Bounds on the charge gap of 1,3,5-trivinylbenzene in the Pariser–Parr–Pople model

The molecule is C₁₂H₁₂, with the SMILES C=Cc1cc(C=C)cc(C=C)c1. Its 12 carbons, numbered in that order, have one π orbital each, and the 12 bonds are 1–2–…–7, 8–9–10–11, 3–12, 5–8 and 9–12. The Hamiltonian is H = −Σ tᵢⱼhᵢⱼ + U Σ nᵢ↑nᵢ↓ + Σ Vᵢⱼ(nᵢ − 1)(nⱼ − 1), where hᵢⱼ = Σσ (c†ᵢσ cⱼσ + h.c.) hops along a bond. The hopping tᵢⱼ is 2.6 eV on 1–2, 6–7 and 10–11, 2.2 eV on 2–3, 5–6 and 9–10, and 2.4 eV on the other bonds, with U = 11.26 eV. The geometry is idealized as flat, with bonds of 1.4 Å, regular rings, radial bonds from the rings and 120° angles in the chains; 1–2–3–4, 8–5–6–7 and 12–9–10–11 are trans. The last sum has each pair of atoms once. At r Å apart, Vᵢⱼ is Ohno's form U/√(1 + (Ur/14.4)²) rounded to 0.01 eV, which at the shortest distances gives 7.59 eV at 1.40 Å, 5.25 eV at 2.425 Å and 4.68 eV at 2.80 Å.

E(N) is the lowest energy of this finite lattice model with N π electrons and any spin. We bound Δ = E(13) + E(11) − 2E(12), the model's ionization energy less its electron affinity.

Bounds are rounded outwards (lower ones down, upper ones up). Differences and percentages come from the printed numbers.

The Hückel levels are ±5.4157, ±3.8358 (twice), ±2.3044 and ±1.6268 (twice) eV, so 12 free electrons close a shell below a gap of 3.2536 eV. The interaction alone is least for occupations such as 111111111110, 111111111111 and 211111111111, with 11, 12 and 13 electrons. The graph is bipartite, so particle–hole symmetry gives E(13) = E(11) + 11.26 eV.

energy | N = 11 | N = 12 | N = 13 | second difference
free electrons | −35.6638 | −37.2906 | −35.6638 | 3.2536
least interaction energy | 0 | 0 | 11.26 | 11.26
best determinant found (upper bounds) | −26.497 | −25.272 | −15.237 | 8.810
Lanczos vector (upper bounds) | −28.067 | −27.032 | −16.807 | 9.190

The Lanczos vectors have spins 1/2, 0 and 1/2. To prove Δ > 0, lower bounds on E(11) and E(13) must add up to more than 2×(−27.032) = −54.064 eV. For each N we minimize ⟨H⟩ over moments for which ⟨A†B⟩ is a positive semidefinite matrix and ⟨A†(Σnᵢ − N)⟩ = 0, averaging over the three permutations of the atoms that preserve H, and verify the dual solution in interval arithmetic. For N = 11 and 13 every multiplet has a member with total Sᶻ = ½, so that is fixed too. Rung 0 draws A and B from 1, cᵢσ, nᵢ, nᵢ↑nᵢ↓, cᵢ↑cᵢ↓ and the spins Sᵢ, and each later rung adds a family, all together with adjoints, spin-rotated images and i ↔ j.

rung | added | most moments | seconds | E(11) ≥ | E(12) ≥ | E(13) ≥ | Δ ≥ | Δ ≤
0 | – | 298 | 0.4 | −37.690 | −37.291 | −26.430 | −10.056 | 29.708
1 | nᵢ↓cᵢ↑ on the 12 atoms | 430 | 0.7 | −33.582 | −31.366 | −22.322 | −1.840 | 17.858
2 | c†ᵢσ cⱼσ′ and cᵢσ cⱼσ′ on the 12 bonds | 1176 | 7.2 | −30.089 | −28.182 | −18.829 | 5.146 | 11.490
3 | Sᶻᵢcⱼ↑ + S⁻ᵢcⱼ↓ on the 12 bonds | 1632 | 13 | −29.656 | −27.889 | −18.396 | 6.012 | 10.904
4 | nᵢcⱼ↑ on the 12 bonds | 2380 | 32 | −29.265 | −27.592 | −18.005 | 6.794 | 10.310
5 | c†ⱼ↓cᵢ↑cᵢ↓ on the 12 bonds | 3390 | 69 | −29.135 | −27.472 | −17.875 | 7.054 | 10.070

Rung 2 is the first to prove Δ > 0. By the last, 12 electrons are favoured over both 11 and 13 for every chemical potential between −27.032 + 29.135 = 2.103 and −17.875 + 27.032 = 9.157 eV. From rung 2 on, the interaction provably widens the free gap of 3.2536 eV. The last brackets on the three energies are 1.068, 0.440 and 1.068 eV wide, which makes that on Δ 3.016 eV wide, or 33% of the trial states' |Δ|.

Rung 4 gives these bounds when it is told less about the sector.

rung 4 with | E(11) ≥ | E(12) ≥ | E(13) ≥ | Δ ≥ | Δ ≤
no condition on Sᶻ | −29.509 | −27.592 | −18.249 | 6.306 | 10.310
only ⟨Σnᵢ⟩ = N | −29.510 | −27.592 | −18.250 | 6.304 | 10.310

These are some of the last rung's uncertified moments, with the symmetry-averaged trial states' in brackets.

moment | N = 11 | N = 12 | N = 13
⟨n₁⟩ | 0.845 (0.843) | 1.000 (1.000) | 1.155 (1.157)
⟨n₂⟩ | 1.000 (1.006) | 1.000 (1.000) | 1.000 (0.994)
⟨n₃⟩ | 0.922 (0.919) | 1.000 (1.000) | 1.078 (1.081)
⟨n₄⟩ | 0.901 (0.898) | 1.000 (1.000) | 1.099 (1.102)
Σ⟨nᵢ↑nᵢ↓⟩ | 1.767 (1.885) | 2.200 (2.271) | 2.767 (2.885)